Do the charges −1, −1 and 1.1 bind at masses 1, 0.8 and 1/2?

In the 3D continuum (ħ = 1), three particles with masses 1, 0.8 and 1/2 and charges −1, −1 and 1.1 have
H = p₁²/2 + 5p₂²/8 + p₃² + 1/r₁₂ − 1.1/r₁₃ − 1.1/r₂₃.
E is the bottom of the spectrum at zero total momentum.

Final and intermediate bounds are rounded outwards (lower ones down, upper ones up), with their coefficients rounded in the safe direction. Percentages come from the printed numbers.

1. The threshold. The atom 13 has reduced mass 1/3 and energy −121/600 and the atom 23 has reduced mass 4/13 and energy −121/650, so binding means E < −121/600 ≈ −0.20167. Far away, particle 2 feels −1/(10r), which guarantees some binding but not how much.

2. One exponential. Any state's mean energy bounds E from above. Put r₁₂ = x + y, r₁₃ = x + z, r₂₃ = y + z, with volume r₁₂r₁₃r₂₃ dx dy dz. For the weight exp(−αx − βy − γz), let Π = αβγ. In units of 1/Π³, the overlap (the integral of 1) is 2(α + β + γ)(αβ + αγ + βγ) − 4Π, and the integral of 1/r₁₂ is 2α²β² + (α + β + γ)Π. By parts, ψ = e^(−F) has ⟨p²⟩ = ⟨∇²F⟩/2. Between two exponentials with exponents a, b and a′, b′ at a particle, its p² gives (a + b)(a′ + b′) − (ab′ + a′b)(1 − cos θ), with θ the angle there, and the integral of 1 − cos θ₁ is 4α²(β + γ). Take ψ = exp(−r₁₂/2 − 7r₁₃ − r₂₃/2).
ψ² has (α, β, γ) = (15, 2, 15), Π = 450 and overlap 2·32·285 − 4·450 = 16440. 1/r₁₂ gives 2·30² + 14400 = 16200, 1/r₁₃ gives 2·225² + 14400 = 115650 and 1/r₂₃ gives 2·30² + 14400 = 16200.
Then p₁² gives (1/2)·16200 + 7·115650 = 817650, p₂² gives (1/2)·16200 + (1/2)·16200 = 16200 and p₃² gives 7·115650 + (1/2)·16200 = 817650. The kinetic energy is (1/2)·817650 + (5/8)·16200 + 817650 = 1236600 and the net attraction is −16200 + 1.1·115650 + 1.1·16200 = 128835.
Multiplying the exponents by λ gives ⟨H⟩ ≤ 75.2190λ² − 7.83667λ. At λ ≈ 0.05209, E ≤ −7.83667²/(4·75.2190) ≤ −0.20411. That is 1.2% below −121/600.

3. Two exponentials. Take ψ = φ + χ, with φ = exp(−r₁₂ − 10r₁₃ − 2r₂₃) and χ = exp(−4r₁₃ − 10r₂₃).
φ² has (α, β, γ) = (22, 6, 24), Π = 3168 and overlap 2·52·804 − 4·3168 = 70944. 1/r₁₂ gives 2·132² + 164736 = 199584, 1/r₁₃ gives 2·528² + 164736 = 722304 and 1/r₂₃ gives 2·144² + 164736 = 206208.
Then p₁² gives 199584 + 10·722304 = 7422624, p₂² gives 199584 + 2·206208 = 612000 and p₃² gives 10·722304 + 2·206208 = 7635456. The kinetic energy is (1/2)·7422624 + (5/8)·612000 + 7635456 = 11729268 and the net attraction is −199584 + 1.1·722304 + 1.1·206208 = 821779.2.
φχ has (α, β, γ) = (15, 13, 26), Π = 5070 and overlap 2·54·923 − 4·5070 = 79404. 1/r₁₂ gives 2·195² + 273780 = 349830, 1/r₁₃ gives 2·390² + 273780 = 577980 and 1/r₂₃ gives 2·338² + 273780 = 502268. The three 1 − cos θ give 35100, 27716 and 75712.
Then p₁² gives 44·79404 − 4·35100 = 3353376, p₂² gives 30·79404 − 10·27716 = 2104960 and p₃² gives 168·79404 − 108·75712 = 5162976. The kinetic energy is (1/2)·3353376 + (5/8)·2104960 + 5162976 = 8155264 and the net attraction is −349830 + 1.1·577980 + 1.1·502268 = 838442.8.
χ² has (α, β, γ) = (8, 20, 28), Π = 4480 and overlap 2·56·944 − 4·4480 = 87808. 1/r₁₂ gives 2·160² + 250880 = 302080, 1/r₁₃ gives 2·224² + 250880 = 351232 and 1/r₂₃ gives 2·560² + 250880 = 878080.
Then p₁² gives 4·351232 = 1404928, p₂² gives 10·878080 = 8780800 and p₃² gives 4·351232 + 10·878080 = 10185728. The kinetic energy is (1/2)·1404928 + (5/8)·8780800 + 10185728 = 16376192 and the net attraction is −302080 + 1.1·351232 + 1.1·878080 = 1050163.2.
Relative to φ², the other two have the weights 2·(528/845)³ ≈ 0.4879346 and (99/140)³ ≈ 0.3536075. The sums are about 140737.5 for the norm, 21499250 for the kinetic energy and 1602230 for the attraction.
Multiplying the exponents by λ gives ⟨H⟩ ≤ 152.762λ² − 11.3845λ. At λ ≈ 0.03726, E ≤ −11.3845²/(4·152.762) ≤ −0.21210.

Result: E ≤ −0.21210. The system is bound by at least 0.21210 − 121/600 ≥ 0.01043, or about 5.2% of the atom's binding energy. A large basis gives −0.21803 (uncertified), so the proof finds about 64% of the binding.
Step 3's state has ⟨1/r₁₂⟩ ≤ 0.127, ⟨1/r₁₃⟩ ≈ 0.299 and ⟨1/r₂₃⟩ ≈ 0.202. So it stays below −121/600 while the coefficient of 1/r₁₂ is under 1 + 0.01043/0.127 ≥ 1.082.

Second case. Three particles with masses 1, 0.8 and 1/2 and charges −1, −1.1 and 1.1 have
H = p₁²/2 + 5p₂²/8 + p₃² + 1.1/r₁₂ − 1.1/r₁₃ − 1.21/r₂₃.

1. The threshold. The atom 13 has reduced mass 1/3 and energy −121/600 and the atom 23 has reduced mass 4/13 and energy −14641/65000, so binding means E < −14641/65000 ≈ −0.22525.

2. One exponential. Take ψ = exp(−r₁₃/2 − 13r₂₃/2).
ψ² has (α, β, γ) = (1, 13, 14), Π = 182 and overlap 2·28·209 − 4·182 = 10976. 1/r₁₂ gives 2·13² + 5096 = 5434, 1/r₁₃ gives 2·14² + 5096 = 5488 and 1/r₂₃ gives 2·182² + 5096 = 71344.
Then p₁² gives (1/2)·5488 = 2744, p₂² gives (13/2)·71344 = 463736 and p₃² gives (1/2)·5488 + (13/2)·71344 = 466480. The kinetic energy is (1/2)·2744 + (5/8)·463736 + 466480 = 757687 and the net attraction is −1.1·5434 + 1.1·5488 + 1.21·71344 = 86385.64.
Multiplying the exponents by λ gives ⟨H⟩ ≤ 69.0313λ² − 7.87041λ. At λ ≈ 0.05701, E ≤ −7.87041²/(4·69.0313) ≤ −0.22433. That is 0.41% above −14641/65000.

3. Two exponentials. Take ψ = φ + 0.8χ, with φ = exp(−12r₁₃ − 5r₂₃) and χ = exp(−r₁₂ − 2r₁₃ − 12r₂₃).
φ² has (α, β, γ) = (24, 10, 34), Π = 8160 and overlap 2·68·1396 − 4·8160 = 157216. 1/r₁₂ gives 2·240² + 554880 = 670080, 1/r₁₃ gives 2·816² + 554880 = 1886592 and 1/r₂₃ gives 2·340² + 554880 = 786080.
Then p₁² gives 12·1886592 = 22639104, p₂² gives 5·786080 = 3930400 and p₃² gives 12·1886592 + 5·786080 = 26569504. The kinetic energy is (1/2)·22639104 + (5/8)·3930400 + 26569504 = 40345556 and the net attraction is −1.1·670080 + 1.1·1886592 + 1.21·786080 = 2289320.
φχ has (α, β, γ) = (15, 18, 31), Π = 8370 and overlap 2·64·1293 − 4·8370 = 132024. 1/r₁₂ gives 2·270² + 535680 = 681480, 1/r₁₃ gives 2·465² + 535680 = 968130 and 1/r₂₃ gives 2·558² + 535680 = 1158408. The three 1 − cos θ give 44100, 59616 and 126852.
Then p₁² gives 36·132024 − 12·44100 = 4223664, p₂² gives 65·132024 − 5·59616 = 8283480 and p₃² gives 238·132024 − 154·126852 = 11886504. The kinetic energy is (1/2)·4223664 + (5/8)·8283480 + 11886504 = 19175511 and the net attraction is −1.1·681480 + 1.1·968130 + 1.21·1158408 = 1716988.68.
χ² has (α, β, γ) = (6, 26, 28), Π = 4368 and overlap 2·60·1052 − 4·4368 = 108768. 1/r₁₂ gives 2·156² + 262080 = 310752, 1/r₁₃ gives 2·168² + 262080 = 318528 and 1/r₂₃ gives 2·728² + 262080 = 1322048.
Then p₁² gives 310752 + 2·318528 = 947808, p₂² gives 310752 + 12·1322048 = 16175328 and p₃² gives 2·318528 + 12·1322048 = 16501632. The kinetic energy is (1/2)·947808 + (5/8)·16175328 + 16501632 = 27085116 and the net attraction is −1.1·310752 + 1.1·318528 + 1.21·1322048 = 1608231.68.
Relative to φ², the other two have the weights 1.6·(272/279)³ ≈ 1.482566 and 0.64·(170/91)³ ≈ 4.172560. The sums are about 806791 for the norm, 181789000 for the kinetic energy and 11545300 for the attraction.
Multiplying the exponents by λ gives ⟨H⟩ ≤ 225.324λ² − 14.3101λ. At λ ≈ 0.03175, E ≤ −14.3101²/(4·225.324) ≤ −0.22720.

Result: E ≤ −0.22720. The system is bound by at least 0.22720 − 14641/65000 ≥ 0.00195, or about 0.87% of the atom's binding energy, which step 2's state missed. A large basis gives −0.23307 (uncertified), so the proof finds about 25% of the binding.
Step 3's state has ⟨1/r₁₂⟩ ≤ 0.118, ⟨1/r₁₃⟩ ≈ 0.183 and ⟨1/r₂₃⟩ ≈ 0.316. So it stays below −14641/65000 while the coefficient of 1/r₁₂ is under 1.1 + 0.00195/0.118 ≥ 1.116.